Is there a gap in a qutrit chain with the moves 01 ↔ 12, 10 ↔ 20 and 11 ↔ 21?

Each site of an infinite chain has the states |0⟩, |1⟩, |2⟩, and H = Σhᵢ, where hᵢ acts on 2 consecutive sites as P₁ + P₂ + P₃ + P₄, with orthogonal projectors on
P₁: |01⟩ − 3|12⟩
P₂: |10⟩ + 2|20⟩
P₃: 2|11⟩ + |21⟩
P₄: the span of |02⟩, |22⟩
Bound Δ, the infimum of the positive spectrum over all finite defects and domain walls between zero-energy states.

All bounds are rounded outwards (lower ones down, upper ones up). The percentage width comes from the printed bounds, as does the percentage after “at least”, which is rounded down.

Up to period 3, the repeating pattern on which no term acts is 0.

Upper bounds. H maps a finite defect in such patterns only to other shapes and positions of it, and any positive level among these is at least Δ. A search of hundreds of defects for low levels gave this example:
- …000 1 000… reaches more than 1000 shapes. Keeping 3, 10, 40, 200, 1000 of them, always adding the narrowest neighbour (widths up to 2, 3, 4, 6, 7), and minimizing ⟨H²⟩/⟨H⟩, which ignores zero modes, gives Δ ≤ 0.196, 0.1408, 0.139168, 0.139125, 0.139125.

On 3 sites, h₁+h₂ splits the strings on which it acts into connected classes:
001 012 122: [[1,−3,0], [−3,10,−3], [0,−3,19]]/10, characteristic polynomial (x − 1)(100x² − 200x + 1), eigenvalues (10 − 3√11)/10, 1, (10 + 3√11)/10
002: 1
010 020 110 120 210 220: [[3,4,0,−3,0,0], [4,18,0,0,0,0], [0,0,10,4,4,0], [−3,0,4,17,0,0], [0,0,4,0,4,4], [0,0,0,0,4,18]]/10, characteristic polynomial (x − 1)(x − 2)(1250x⁴ − 5000x³ + 5575x² − 1150x + 61), eigenvalues 0.0867, 0.160, 1, 1.84, …
011 021 111 121 211 221: [[9,4,0,−3,0,0], [4,12,0,0,0,0], [0,0,16,4,4,0], [−3,0,4,11,0,0], [0,0,4,0,10,4], [0,0,0,0,4,12]]/10, characteristic polynomial (x − 1)(x − 2)(1250x⁴ − 5000x³ + 6925x² − 3850x + 736), eigenvalues 0.458, 0.593, 1, 1.41, …
022 (and 1 more with this spectrum): 2
100 200: [[1,2], [2,4]]/5, eigenvalues 0, 1
101 112 201 212: [[3,−3,4,0], [−3,17,0,4], [4,0,9,−3], [0,4,−3,11]]/10, characteristic polynomial (50x² − 60x + 1)(50x² − 140x + 81), eigenvalues (6 − √34)/10, (14 − √34)/10, (6 + √34)/10, (14 + √34)/10
102 202: [[6,2], [2,9]]/5, eigenvalues 1, 2

A short certificate, checked exactly, is M = 0.84{h₁,h₂} + 0.16{h₂,h₃} + {h₁,h₃} + ΣᵢΣ_P aᵢ(P) Pᵢ ≥ 0, where h = ΣP:
projector | a₁, a₂, a₃ | 1 − Σa
P₁ | 0.4, 0.5, 0.06 | 0.04
P₂ | 0.02, 0.81, 0.13 | 0.04
P₃ | 0.44, 0.45, 0.07 | 0.04
P₄ | 0.78, 0.12, 0.06 | 0.04
The anticommutators have total weight 1 at each distance up to 2, as in H², and farther terms commute and have products ≥ 0. So the translates of M add up to at most H² − 0.04H, and Δ ≥ 0.04.

Lower bounds. Let εₘ be the least nonzero level of m consecutive terms with open ends. Terms more than 1 apart commute, so their products are ≥ 0, and ‖h‖ ≤ 1. Squaring the block and adding its translates, as Knabe did, then gives Δ ≥ (mεₘ − 1)/(m − 1), which no length below makes positive. More flexibly, a semidefinite program makes Σᵢⱼhᵢhⱼ/(m − |i − j|) − γΣhᵢ/m + Y⊗1 − 1⊗Y ≥ 0 on the block, where Y acts on the excited states of m − 1 terms, within each class of strings that they connect. Over all translates Y cancels and only distant products are missing, so H² ≥ γH and Δ ≥ γ.
m | largest matrix | εₘ ≥ | in the class of | unknowns in Y | γ | seconds
2 | 6 | 0.00501 | 001 | 5 | fails (≈ −0.72) | 0.03
3 | 18 | 0.00516 | 0001 | 65 | 0.13898 | 0.1
4 | 54 | 0.00516 | 00001 | 504 | 0.139123 | 0.3
5 | 162 | 0.00516 | 000001 | – | not run | 0.05

What mattered at m = 4. Each version of that inequality is limited by a worst block state (uncertified), whose products at distance 0, 1, … add up to about the best γ, in units of its energy. With Y = 0 it has ≈0, 2, 53, 45% of its energy on successive terms, whereas Y forces equal shares.
version | % of its energy in the leading parts of h | products by distance | γ
Y = 0 | P₁: 59, P₄: 41 | 1.000, −1.369, 0.067, 0.002 | none
no products beyond distance 1 | P₂: 46, P₄: 39, P₁: 8, P₃: 7 | 1.000, −0.891 | 0.109
full | P₂: 47, P₄: 39, P₁: 9, P₃: 5 | 1.000, −0.880, 0.019, 0.0001 | 0.139123

So 0.139123 ≤ Δ ≤ 0.139125, a width of 0.0014% of the upper bound. The level ε₅ ≤ 0.00517, with ≈0, ≈0, 2, 52, 46% of its energy on successive terms, lies at least 96% below Δ: the ends put it inside the bulk gap.